Exactly solvable pieces for the spin-1 Heisenberg model on an eight-coordinated hexagonal net, J = (1, 1/2, 1/2)

Spins 1 sit on an infinite eight-coordinated hexagonal net. Its 3D cell has six sites (A1 to A6), and A6(1,1,0) is A6 shifted by (1,1,0) cells. Each cell's 24 bonds form three symmetry classes:
class 1, J₁ = 1: A1–A6, A1–A6(1,1,0), A2–A4, A2–A4(−1,0,0), A3–A5, A3–A5(0,−1,0) (making chains)
class 2, J₂ = 1/2: A1–A2, A1–A2(1,1,0), A1–A3, A1–A3(0,1,0), A2–A3(0,0,1), A2–A3(−1,0,1), A4–A5(0,0,1), A4–A5(0,−1,1), A4–A6, A4–A6(1,0,0), A5–A6, A5–A6(1,1,0) (making separate nets)
class 3, J₃ = 1/2: A1–A6(1,0,0), A1–A6(0,1,0), A2–A4(0,1,0), A2–A4(−1,−1,0), A3–A5(1,0,0), A3–A5(−1,−1,0) (making chains)
H = Σ J Sᵢ·Sⱼ counts each bond once, with ħ = 1. Bound the ground-state energy per site, e.

Decimal bounds are rounded outwards (lower ones down, upper ones up). Gaps and percentages come from the printed numbers.

Let cₖ be the mean of ⟨S·S⟩ over class k. The classes have 1, 2 and 1 bonds per site, so e = c₁ + c₂ + (1/2)c₃. An operator inequality on a small piece, averaged over its symmetry copies, constrains c₁, c₂ and c₃ in any state. Minimizing e under such constraints gives a lower bound. A piece's sites are numbered as listed, and a sum of spins shares its letter with its quantum number.

Single bonds allow −2 ≤ c₁, c₂, c₃ ≤ 1, so e ≥ −5, with the optimum c = (−2, −2, −2).

Stars.
(a) On the four-arm star {A1, A6, A6(1,0,0), A6(0,1,0), A6(1,1,0)}, K = S₂+S₃+S₄+S₅ and T = S₁+K give S₁·K = (1/2)T(T+1) − (1/2)K(K+1) − 1, with minimum −5 at (K, T) = (4, 3) (next −4 at (3, 2), then −3 at (2, 1)). Its bonds 1–2, 1–5 (class 1) and 1–3, 1–4 (class 3) give 2c₁ + 2c₃ ≥ −5, which the last optimum's −8 violates.
(b) On the six-arm star {A1, A2, A3, A6, A3(0,1,0), A2(1,1,0), A6(1,1,0)}, K = S₂+…+S₇ and T = S₁+K give S₁·K = (1/2)T(T+1) − (1/2)K(K+1) − 1, with minimum −7 at (K, T) = (6, 5) (next −6 at (5, 4), then −5 at (4, 3)). Its bonds 1–4, 1–7 (class 1) and 1–2, 1–3, 1–5, 1–6 (class 2) give 2c₁ + 4c₂ ≥ −7, which the last optimum's −12 violates.
By (a) and (b), e = (1/4)(2c₁ + 2c₃) + (1/4)(2c₁ + 4c₂) ≥ −5/4 − 7/4 = −3, now at c = (−3/2, −1, −1).

Complete multipartite pieces.
(c) On the complete bipartite graph of 2 + 3 sites {A1, A1(0,1,0), A3(0,1,0), A6(0,1,0), A6(1,1,0)}, K = S₁+S₂, L = S₃+S₄+S₅ and T = K+L give K·L = (1/2)T(T+1) − (1/2)L(L+1) − (1/2)K(K+1), with minimum −8 at (K, L, T) = (2, 3, 1) (next −6 at (2, 2, 0) and (2, 3, 2)). Its bonds 1–5, 2–4 (class 1), 1–3, 2–3 (class 2) and 1–4, 2–5 (class 3) give 2c₁ + 2c₂ + 2c₃ ≥ −8, which the last optimum's −7 satisfies.
They gain nothing, as c = (−3/2, −1, −1) still satisfies all 7 inequalities kept for these pieces. The others aren't listed here.

Trial states give upper bounds.
Put A2, A3 and A6 down and A1, A4 and A5 up, reversing with each step along the third axis. Then 6 of 6, 12 of 12 and 6 of 6 bonds are antiparallel, so c = (−1, −1, −1) and e ≤ −5/2 = −2.5.
On each antiparallel bond, with i up and j down, now apply exp(−2iθ SˣᵢSʸⱼ), and write s = sin θ, u = cos θ. These gates commute, and a partner of spin S shortens a site's mean spin by u^(2S). Summing 2S over a site's partners gives m = 16. With g = uᵐ⁻¹, a gated bond's ⟨S·S⟩ is multiplied by gᵢgⱼ + s(gᵢ + gⱼ):
  c₁ = −u³⁰ − 2su¹⁵
  c₂ = −u³⁰ − 2su¹⁵
  c₃ = −u³⁰ − 2su¹⁵
At s = 0.06, c ≈ (−1.06414, −1.06414, −1.06414) and e ≤ −2.6603.

Each row keeps the pieces above it, except in the last column. Gaps run from the exact fractions above to the −2.6603 of the gated state, relative to its magnitude.
pieces added | inequalities kept for these pieces (the strongest for each left side) | e ≥ | gap | e ≥ from these and single bonds
single bonds | 6 | −5.0000 | 88% | −5.0000
stars | 18 | −3.0000 | 13% | −3.0000
complete multipartite pieces | 7 | −3.0000 | 13% | −3.2500
The last column also rests on:
  4c₁ + 4c₂ ≥ −10, from equal weights on the complete bipartite graph of 2 + 4 sites {A1, A5, A3, A6, A3(0,1,0), A6(1,1,0)}
  for complete multipartite pieces, e = (1/4)(2c₁ + 2c₂ + 2c₃) + (1/8)(4c₁ + 4c₂) ≥ −2 − 5/4 = −13/4
Of the inequalities kept in all rows together, 21 aren't printed above, as no bound in the table needs them.

So −3.0000 ≤ e ≤ −2.6603. The gated state leaves slack 0.7434 in (a) and 0.6152 in (b). Multiplied by 1/4 and 1/4, that is 55% and 45% of the gap of 0.3397. With e ≤ −2.6603, single bonds and the lettered inequalities force c₁ ≤ 0.180; −1.840 ≤ c₂ ≤ −0.410; c₃ ≤ 0.180.

Varying J₂ alone also uses:
  2c₁ + c₃ ≥ −4, from equal weights on the three-arm star {A1, A6, A6(1,0,0), A6(1,1,0)}
  4c₂ ≥ −5, from equal weights on the four-arm star {A1, A2, A3, A3(0,1,0), A2(1,1,0)}
  2c₁ + 4c₂ + 2c₃ ≥ −9, from equal weights on the eight-arm star {A1, A2, A3, A6, A3(0,1,0), A6(1,0,0), A6(0,1,0), A2(1,1,0), A6(1,1,0)}
The bound is then a broken line:
J₂ | optimal c | e ≥
0 to 1 | (−3/2, −1, −1) | −2 − 2J₂
1 to 2 | (−1, −5/4, −1) | −3/2 − (5/2)J₂